The best order of 8 unequal ions in a quartic well

8 classical particles move on the x axis: 2 of kind A (charge q = 2, trap energy 0.5x⁴), 1 of kind B (charge q = 4, trap energy x⁴), 3 of kind C (charge q = 6, trap energy 1.5x⁴) and 2 of kind D (charge q = 9, trap energy 2.25x⁴). A pair at distance r adds qq′/r. Find the order in the ground state, and enclose its energy E₀.

Bounds, including the cost of other orders, are rounded outwards (lower ones down, upper ones up), and the closest rival's energy down and its slack up. Percentages come from the printed bounds.

In a fixed order each pair energy is convex in x′ − x, so it lies above its tangent at trial positions, a constant force qq′/r². The particles then decouple. With G the net force on one from the others, minimizing qx⁴/4 − Gx gives E ≥ E_trial − Σ [qx⁴/4 − Gx + ¾(G⁴/q)^(1/3)] for that whole order. Take ADCBCCDA at −2.744, −1.998, −1.108, −0.408, 0.304, 1.105, 1.999, 2.745. For each later particle, a row gives the distance, the pair energy and the force on that particle.
A₁ | 0.746, 24.1287, 32.344 | 1.636, 7.335, 4.483 | 2.336, 3.4247, 1.466 | 3.048, 3.937, 1.292 | 3.849, 3.1177, 0.81 | 4.743, 3.7951, 0.8 | 5.489, 0.7287, 0.133
D₂ | 0.89, 60.6742, 68.173 | 1.59, 22.6415, 14.24 | 2.302, 23.4579, 10.19 | 3.103, 17.4025, 5.608 | 3.997, 20.2652, 5.07 | 4.743, 3.7951, 0.8
C₃ | 0.7, 34.2857, 48.98 | 1.412, 25.4958, 18.056 | 2.213, 16.2675, 7.351 | 3.107, 17.3801, 5.594 | 3.853, 3.1145, 0.808
B₄ | 0.712, 33.7079, 47.343 | 1.513, 15.8625, 10.484 | 2.407, 14.9564, 6.214 | 3.153, 2.5373, 0.805
C₅ | 0.801, 44.9438, 56.11 | 1.695, 31.8584, 18.796 | 2.441, 4.916, 2.014
C₆ | 0.894, 60.4027, 67.565 | 1.64, 7.3171, 4.462
D₇ | 0.746, 24.1287, 32.344
particle | G | qx³ | slack
A₁ | −41.328 | −41.322 | 3.9×10⁻⁷
D₂ | −71.737 | −71.784 | 1.0×10⁻⁵
C₃ | −8.133 | −8.162 | 1.8×10⁻⁵
B₄ | −0.16 | −0.272 | 0.0035
C₅ | −0.039 | 0.169 | 0.030
C₆ | 8.336 | 8.095 | 0.0013
D₇ | 71.695 | 71.892 | 0.00018
A₈ | 41.366 | 41.367 | 1.8×10⁻⁸
The rows' pair energies sum to 46.4669 + 148.2364 + 96.5436 + 67.0641 + 81.7182 + 67.7198 + 24.1287, and the trap adds 133.0571. The minimum for ADCBCCDA is therefore in [664.899, 664.935].

trial for ADCBCCDA | lower | upper | gap/E₀
equal spacing 0.8 from −2.8, matched to the equilibrium | 547 | 669 | 18%
equilibrium rounded to 0.1 | 662.9 | 665.3 | 0.36%
equilibrium rounded to 0.01 | 664.51 | 664.95 | 0.066%
equilibrium rounded to 0.001 | 664.899 | 664.935 | 0.0054%

The closest rival, ACDBCCDA, taken at −2.775, −2.147, −1.259, −0.435, 0.287, 1.095, 1.992, 2.74, has the unbalanced forces 0.013, −0.017, 0.125, −0.198, 0.136, −0.06, 0.098, 0.012, so it can't go below its energy less its slack, 665.067 − 0.014 = 665.053. Certifying all 840 orders (up to reflection) at their equilibria, in interval arithmetic, took 1.6 s. The table has the lowest 14 and the highest two.
rank | order | spacings | E, at least
1 | ADCBCCDA | 0.75, 0.89, 0.70, 0.71, 0.80, 0.89, 0.75 | 664.9343
2 | ACDBCCDA | 0.63, 0.89, 0.82, 0.72, 0.81, 0.90, 0.75 | 665.067
3 | ABDCCCDA | 0.53, 0.79, 0.92, 0.83, 0.81, 0.90, 0.75 | 665.222
4 | ADBCCCDA | 0.74, 0.79, 0.69, 0.82, 0.81, 0.89, 0.75 | 665.236
5 | ACDCBCDA | 0.63, 0.89, 0.93, 0.72, 0.71, 0.89, 0.75 | 665.244
6 | ACDBCDCA | 0.63, 0.89, 0.83, 0.73, 0.94, 0.89, 0.63 | 665.433
7 | ACDCCBDA | 0.63, 0.89, 0.94, 0.82, 0.70, 0.79, 0.75 | 665.583
8 | AADCCCDB | 0.42, 0.67, 0.91, 0.82, 0.82, 0.91, 0.83 | 665.631
9 | ABDCCDCA | 0.54, 0.79, 0.93, 0.84, 0.94, 0.89, 0.63 | 665.635
10 | ADCCACDB | 0.75, 0.89, 0.80, 0.58, 0.58, 0.90, 0.83 | 665.684
11 | ACDACCDB | 0.63, 0.89, 0.69, 0.60, 0.82, 0.91, 0.83 | 665.795
12 | ADCACCDB | 0.75, 0.89, 0.57, 0.58, 0.81, 0.90, 0.83 | 665.819
13 | ADCCCADB | 0.75, 0.89, 0.81, 0.81, 0.58, 0.66, 0.82 | 665.871
14 | ACDCACDB | 0.63, 0.89, 0.93, 0.59, 0.59, 0.90, 0.83 | 665.98
839 | CBAACDCD | 0.66, 0.44, 0.35, 0.54, 0.93, 0.92, 0.90 | 675.05
840 | CAABCDCD | 0.53, 0.35, 0.44, 0.67, 0.94, 0.92, 0.90 | 675.30
The first equilibrium's energy is at most 664.9344. So 664.9343 ≤ E₀ ≤ 664.9344, and the ground state is ADCBCCDA. Any inequivalent order costs at least 0.13 more, about 0.020% of E₀.